He₃⁵⁺ as a symmetric line: a lower bound from the local energy of a combination of Slater functions

An electron moves around these fixed nuclei, with positions (x, y, z) in bohr:
  1: charge 2 at (0, 0, 0)
  2: charge 2 at (0, 0, 1)
  3: charge 2 at (0, 0, −1)
E is the ground-state energy. In atomic units, without the constant repulsion between the nuclei, H = −∇²/2 + V, where V is the sum over the nuclei of −(charge)/(distance from the nucleus). Write Δ for ∇².
A variational calculation with many Gaussians gives E ≈ −6.0966 (computed). The task is to prove a lower bound without a basis set.

Terms that are alike share a coefficient, and are written as sums:
  Σ is over all the nuclei
  Σ_A is over nucleus 1
  Σ_B is over nuclei 2 and 3
  Σ_K is over the pairs (1, 2) and (1, 3), 1.0 apart
  Σ_L is over the pair (2, 3), 2.0 apart
  Σ_T is over the triple (1, 2, 3)
Inside a sum, a, b and d are the electron's distances from the first, second and third nucleus. So |∇a| = 1 and Δa = 2/a, and c = ∇a·∇b is the cosine of the angle between the directions to the two nuclei. Also r² = x² + y² + z².

For a positive function P, which may have cusps but no kink across a surface, the local energy of φ = P is
  W = Hφ/φ = V − ΔP/(2P).
For any state ψ, integration by parts gives ⟨ψ|H − W|ψ⟩ = ∫|∇ψ − ψ∇φ/φ|²/2 ≥ 0, so E ≥ inf W (Barta's inequality). If P is a linear combination of fixed functions, W ≥ a given bound is one linear constraint on the coefficients for each point, so the best bound comes from linear programs, and needs no integrals. Only a few constraints are active. Adding a multiple of f to P changes W at the rate ((V − W)f − Δf/2)/P. The sum of these rates, weighted by the active constraints' Lagrange multipliers, is the rate at which the best bound starts to change, so it gives the coefficient's sign. The exception is an f that outgrows P far away, as a negative coefficient would then make P negative. Limits are for ε → 0⁺. Where W diverges, the constraint is that its leading coefficient is not negative, and the rates are those of that coefficient. The rates use the printed coefficients. Multipliers and optimized values are only computed. The multipliers add up to 1, apart from those where W diverges, and negligible ones are left out. “Proved” means that P > 0 and W ≥ the bound were verified for all configurations by interval arithmetic on boxes, with 1/r as a coordinate far away, and with each pole bounded through its coefficient. Proved bounds are rounded down, and the gaps and their percentages come from the bounds and E as printed.

Far away, W tends to −k²/2 if P falls off as exp(−kr), so the bound can only approach E if k ≤ √(−2E) ≈ 3.49. Start with equal orbitals on all the nuclei, P = Σ(exp(−3.2a)). At a nucleus, W has a pole with coefficient 3.2/P minus the charge. For one nucleus of each kind:
  nucleus 1: P ≈ 1.082, coefficient 0.957
  nucleus 2: P ≈ 1.042, coefficient 1.071
No pole is negative, and E ≥ −8.2 is proved, which leaves a gap of 2.1 to the computed E. W is lowest at (0, 0, 0.5), 0.50 from nuclei 1 and 2, which is constraint (1).

Each new term comes from a scan of simple ones, with exponents and constants sized from the variational calculation. Every candidate in turn is added, with all the coefficients roughly optimized, and is set aside if that fails or makes them very large. One of the rest is picked by how close its bound comes to the computed E, with a penalty for a long formula. The other candidates shown are sampled afterwards, favouring those that gain, but leaving out any that beat it or nearly tie. Pairs of the candidates shown are tried too, though some may be skipped. A pair is kept only if it looks clearly better than those tried that include the term picked and have no tiny coefficient. The search also tries dropping a term that it added earlier. These tries are reported only when they are adopted.

Round 1. About 60 candidates are tried for a term βf, including these:
  f = Σ_K(exp(−1.6a − 1.6b)/(a + b)), Δf = Σ_K((−3.2/(a(a + b)) − 3.2/(b(a + b)) + 5.12(1 + c)/(a + b) − 2/(a(a + b)²) − 2/(b(a + b)²) + 6.4(1 + c)/(a + b)² + 4(1 + c)/(a + b)³) exp(−1.6a − 1.6b)).
  f = Σ_L(exp(−1.6a − 1.6b)/(a + b)), Δf = Σ_L((−3.2/(a(a + b)) − 3.2/(b(a + b)) + 5.12(1 + c)/(a + b) − 2/(a(a + b)²) − 2/(b(a + b)²) + 6.4(1 + c)/(a + b)² + 4(1 + c)/(a + b)³) exp(−1.6a − 1.6b)).
  f = Σ_L((a + b)² exp(−1.6a − 1.6b)), Δf = Σ_L((4(a + b)/a − 3.2(a + b)²/a + 4(a + b)/b − 3.2(a + b)²/b + 4(1 + c) − 12.8(1 + c)(a + b) + 5.12(1 + c)(a + b)²) exp(−1.6a − 1.6b)). It outgrows P far away, so β ≥ 0.
  f = Σ_L((a² − b²) exp(−6a) + (b² − a²) exp(−6b)), Δf = Σ_L((−36a + 12b²/a + 36a² − 36b² + 24bc) exp(−6a) + (12a²/b − 36b − 36a² + 24ac + 36b²) exp(−6b)).
  f = Σ_T(exp(−1.1a − 1.1b − 1.1d)).
  f = Σ_A(exp(−3.2a)), Δf = Σ_A((10.24 − 6.4/a) exp(−3.2a)).
With all the coefficients optimized again:
  f | rate at (1) | best β | bound
  Σ_K(exp(−1.6a − 1.6b)/(a + b)) | 4.3 | 0.43 | −7.54
  Σ_L(exp(−1.6a − 1.6b)/(a + b)) | 0.22 | 14 | −6.84
  Σ_L((a + b)² exp(−1.6a − 1.6b)) | 0.16 | 1.2 | −8.07
  Σ_L((a² − b²) exp(−6a) + (b² − a²) exp(−6b)) | 4.6 | 0.070 | −7.87
  Σ_T(exp(−1.1a − 1.1b − 1.1d)) | 0.52 | 10 | −6.43
  Σ_A(exp(−3.2a)) | 0.042 | no gain (meaning under about 1% of what is left to gain)
Keep Σ_T(exp(−1.1a − 1.1b − 1.1d)), so that P = Σ(exp(−3.2a)) + β Σ_T(exp(−1.1a − 1.1b − 1.1d)).
With β = 10, E ≥ −6.44 is proved, which leaves a gap of 0.34.

Round 2. About 60 candidates are tried for a term γf, including these:
  f = Σ_B(a exp(−3.2a)), Δf = Σ_B((2/a − 12.8 + 10.24a) exp(−3.2a)). It outgrows P far away, so γ ≥ 0.
  f = Σ_L((a + b)² exp(−1.6a − 1.6b)). It outgrows P far away, so γ ≥ 0.
  f = Σ_B(exp(−3.2a)/(0.5 + a)), Δf = Σ_B((−6.4/(a(0.5 + a)) + 10.24/(0.5 + a) − 2/(a(0.5 + a)²) + 6.4/(0.5 + a)² + 2/(0.5 + a)³) exp(−3.2a)).
  f = Σ_K(ab exp(−1.6a − 1.6b)), Δf = Σ_K((2a/b + 2b/a − 3.2a(2 + c) − 3.2b(2 + c) + 2c + 5.12ab(1 + c)) exp(−1.6a − 1.6b)). It outgrows P far away, so γ ≥ 0.
  f = Σ_B(a² exp(−10a)), Δf = Σ_B((6 − 60a + 100a²) exp(−10a)).
  f = z² exp(−6√(1 + r²)), Δf = (2 + 36r²z²/(1 + r²) + 6r²z²/((1 + r²)√(1 + r²)) − 42z²/√(1 + r²)) exp(−6√(1 + r²)).
  f = Σ_K((a + b) exp(−1.6a − 1.6b)), Δf = Σ_K((2/a − 3.2(a + b)/a + 2/b − 3.2(a + b)/b − 6.4(1 + c) + 5.12(1 + c)(a + b)) exp(−1.6a − 1.6b)). It outgrows P far away, so γ ≥ 0.
With all the coefficients optimized again:
  f | best γ | bound
  Σ_B(a exp(−3.2a)) | 0.28 | −6.32
  Σ_L((a + b)² exp(−1.6a − 1.6b)) | 0.21 | −6.37
  Σ_B(exp(−3.2a)/(0.5 + a)) | −0.12 | −6.35
  Σ_K(ab exp(−1.6a − 1.6b)) | 0.24 | −6.39
  Σ_B(a² exp(−10a)) | −3.7 | −6.36
  z² exp(−6√(1 + r²)) | 110 | −6.38
  Σ_K((a + b) exp(−1.6a − 1.6b)) | 0.18 | −6.36
Keep Σ_B(a exp(−3.2a)), so that P = Σ(exp(−3.2a)) + β Σ_T(exp(−1.1a − 1.1b − 1.1d)) + γ Σ_B(a exp(−3.2a)).
With γ = 0.3 and β = 8.4, E ≥ −6.32 is proved, which leaves a gap of 0.22.
At the optimum, the active constraints are:
  (1) (0.5, 0, 0.65), 0.61 from nucleus 2: multiplier 0.58
  (2) (0.08, 0, 0.18), 0.20 from nucleus 1: multiplier 0.42

Round 3. So far k = 3.2. Try other values in P = Σ(exp(−ka)) + β Σ_T(exp(−ka/3 − kb/3 − kd/3)) + γ Σ_B(a exp(−ka)), with k/3 rounded up to two digits, optimizing the coefficients for each:
  k = 2.5: −7.373
  k = 2.7: −7.036
  k = 3: −6.588
  k = 3.2: −6.315
  k = 3.4: −6.569
So k stays at 3.2.

Round 4. About 60 candidates are tried for a term δf, including these:
  f = Σ_L(b exp(−3.2a) + a exp(−3.2b)), Δf = Σ_L((2/b − 6.4b/a + 10.24b − 6.4c) exp(−3.2a) + (2/a − 6.4a/b + 10.24a − 6.4c) exp(−3.2b)).
  f = Σ_K(ab exp(−3a − 3b)), Δf = Σ_K((2a/b + 2b/a − 6a(2 + c) − 6b(2 + c) + 2c + 18ab(1 + c)) exp(−3a − 3b)).
  f = Σ_L(exp(−0.64a − 2.56b) + exp(−2.56a − 0.64b)), Δf = Σ_L((−1.28/a − 5.12/b + 0.4096(17 + 8c)) exp(−0.64a − 2.56b) + (−5.12/a − 1.28/b + 0.4096(17 + 8c)) exp(−2.56a − 0.64b)).
  f = Σ_A(a exp(−3.2a)), Δf = Σ_A((2/a − 12.8 + 10.24a) exp(−3.2a)).
With all the coefficients optimized again:
  f | rates at (1), (2) | weighted sum | best δ | bound
  Σ_L(b exp(−3.2a) + a exp(−3.2b)) | −0.69, −0.97 | −0.81 | −0.18 | −6.179
  Σ_K(ab exp(−3a − 3b)) | 0.0384, −0.0625 | −0.0040 | no gain
  Σ_L(exp(−0.64a − 2.56b) + exp(−2.56a − 0.64b)) | 0.13, −0.39 | −0.088 | −0.71 | −6.271
  Σ_A(a exp(−3.2a)) | 0.075, −0.48 | −0.16 | −0.28 | −6.298
Keep Σ_L(b exp(−3.2a) + a exp(−3.2b)), so that P = Σ(exp(−3.2a)) + β Σ_T(exp(−1.1a − 1.1b − 1.1d)) + γ Σ_B(a exp(−3.2a)) + δ Σ_L(b exp(−3.2a) + a exp(−3.2b)).
With δ = −0.184, γ = 0.4 and β = 7.7, E ≥ −6.18 is proved, which leaves a gap of 0.083.
At the optimum, the active constraints are:
  (1) (0.7, 0, 0.7), 0.76 from nucleus 2: multiplier 0.6
  (2) (0.26, 0, 0.11), 0.28 from nucleus 1: multiplier 0.37
  (3) (0, 0, 1.11), 0.11 from nucleus 2: multiplier 0.03

Round 5. About 60 candidates are tried for a term ηf, including these:
  f = Σ_L(b² exp(−3.2a) + a² exp(−3.2b)), Δf = Σ_L((6 − 6.4b²/a + 10.24b² − 12.8bc) exp(−3.2a) + (6 − 6.4a²/b + 10.24a² − 12.8ac) exp(−3.2b)). It outgrows P far away, so η ≥ 0.
  f = Σ_A(a² exp(−10a)), Δf = Σ_A((6 − 60a + 100a²) exp(−10a)).
  f = Σ_B(exp(−3.2a)), Δf = Σ_B((10.24 − 6.4/a) exp(−3.2a)).
  f = Σ_L(exp(−3a − 3b)), Δf = Σ_L((−6/a − 6/b + 18 + 18c) exp(−3a − 3b)).
  f = Σ_L((a² − b²) exp(−6a) + (b² − a²) exp(−6b)).
With all the coefficients optimized again:
  f | rates at (1), (2), (3) | weighted sum | best η | bound
  Σ_L(b² exp(−3.2a) + a² exp(−3.2b)) | −1.54, −1.19, 52.6 | 0.21 | no gain
  Σ_A(a² exp(−10a)) | −0.0039, 0.061, −0.0011 | 0.020 | 0.82 | −6.167
  Σ_B(exp(−3.2a)) | −0.18, −0.48, 9.4 | −0.0036 | no gain
  Σ_L(exp(−3a − 3b)) | −0.0042, −0.00022, −0.0075 | −0.0028 | −14 | −6.155
  Σ_L((a² − b²) exp(−6a) + (b² − a²) exp(−6b)) | 1.4, 0.12, −91 | −1.8 | −0.015 | −6.169
Keep Σ_L(exp(−3a − 3b)), so that P = Σ(exp(−3.2a)) + β Σ_T(exp(−1.1a − 1.1b − 1.1d)) + γ Σ_B(a exp(−3.2a)) + δ Σ_L(b exp(−3.2a) + a exp(−3.2b)) + η Σ_L(exp(−3a − 3b)).
With η = −14, δ = −0.19, γ = 0.33 and β = 8.6, E ≥ −6.156 is proved, which leaves a gap of 0.059.

In all, P = Σ(exp(−3.2a)) + 8.6 Σ_T(exp(−1.1a − 1.1b − 1.1d)) + 0.33 Σ_B(a exp(−3.2a)) − 0.19 Σ_L(b exp(−3.2a) + a exp(−3.2b)) − 14 Σ_L(exp(−3a − 3b))
gives E ≥ −6.156. The gap is 0.97% of the binding energy, −E.